Two equal rooms joined by two doors

The hard box 0 < x < 8, 0 < y < 8 has a thin hard wall at x = 4, open for 0 < y < 3 and 5 < y < 6. Bound the lowest levels of the continuum −∇².

Bounds, including those on the lowest level's shift, are rounded outwards (lower ones down, upper ones up). Gaps and the shift come from the printed numbers.

Without the wall, the first levels are π²/32 = 0.3084 and 5π²/64 = 0.77106. With the doors shut, the first is 5π²/64 = 0.77106. At energy E, the mode sin qy with q = mπ/8 has κ = √(q² − E), and with unit value at the wall and zero at both ends, its slope drops there by D = 2κ coth 4κ.

Weinstein's method lowers the levels by relaxing ψ = 0 on the wall to the single condition ∫gψ dy = 0. Take g = 12 on (3, 3.25), 4 on (3.25, 4.75), 6 on (4.75, 5), 5 on (6, 6.25) and 1 on (6.25, 8), so that G = ∫g sin qy dy = [12 cos(3q) − 8 cos(13q/4) + 2 cos(19q/4) − 6 cos(5q) + 5 cos(6q) − 4 cos(25q/4) − cos(8q)]/q. At E = 0.637:

m | κ | D | G | G²/D ≤
1 | 0.69483i | −3.667 | 11.566 | −36.48
2 | 0.1419i | 0.4451 | −1.317 | 3.90
3 | 0.86655 | 1.7365 | −5.3050 | 16.21
4 | 1.353 | 2.706 | −2.929 | 3.18
5 | 1.794 | 3.588 | 3.762 | 3.95
6 | 2.217 | 4.434 | 1.823 | 0.75
7 | 2.6305 | 5.261 | −0.077 | 0.01
8 | 3.0385 | 6.077 | −0.186 | 0.01
9 | 3.443 | 6.886 | −2.874 | 1.20
10 | 3.845 | 7.690 | −1.520 | 0.31

The later terms add at most 6.79, for a total of at most −0.17. A negative total means that the constraint removes the one level below E, so λ₁ ≥ 0.637. From above, let ψ solve −∇²ψ = Eψ in each room. Across the doors it is piecewise linear, with 0 at the ends and 6 at 1.5, 5 at 2.5 and 2 at 5.5. Its transform is F = [5 sin(3q/2) + 9 sin(5q/2) − 10 sin(3q) − 4 sin(5q) + 8 sin(11q/2) − 4 sin(6q)]/q². At E = 0.657:

m | κ | D | F | F²D ≤
1 | 0.70908i | −4.500 | 7.458 | −250.2
2 | 0.2004i | 0.3880 | 8.593 | 28.7
3 | 0.8549 | 1.7135 | 7.7452 | 102.8
4 | 1.3455 | 2.691 | 3.578 | 34.5
5 | 1.7884 | 3.577 | −1.948 | 13.6
6 | 2.2124 | 4.425 | −1.898 | 16.0
7 | 2.6267 | 5.253 | −0.638 | 2.2
8 | 3.035 | 6.070 | −0.405 | 1.0
9 | 3.440 | 6.880 | 1.232 | 10.5
10 | 3.8424 | 7.685 | 0.386 | 1.2

The later terms add at most 38.5, for a total of at most −1.2. This has the sign of ∫|∇ψ|² − Eψ², so λ₁ ≤ 0.657. With several functions of each kind the sums become matrices, whose negative eigenvalues count the levels. The first row below starts afresh, with a constant g on each piece of wall and a single hat function in each door, and later rows subdivide these, most finely near the wall's tips. Levels that the first row already fixes to within 0.05% are left out.

functions g, ψ | λ₁ | λ₃ | λ₅ | λ₁'s gap/shift | time
2, 2 | 0.616 to 0.681 | 0.91 to 1.06 | 1.720 to 1.772 | 51% | 0.1 s
10, 6 | 0.639 to 0.651 | 1.019 to 1.036 | 1.746 to 1.764 | 9.4% | 0.1 s
17, 14 | 0.6425 to 0.6454 | 1.024 to 1.029 | 1.749 to 1.753 | 2.3% | 0.2 s
34, 32 | 0.64369 to 0.64394 | 1.026 to 1.027 | 1.750 to 1.751 | 0.20% | 0.5 s

The shift of λ₁ from the shut room is 0.1271 to 0.1274, and the table divides by the first. This shift is also the splitting from the lowest odd state, since that ignores the doors.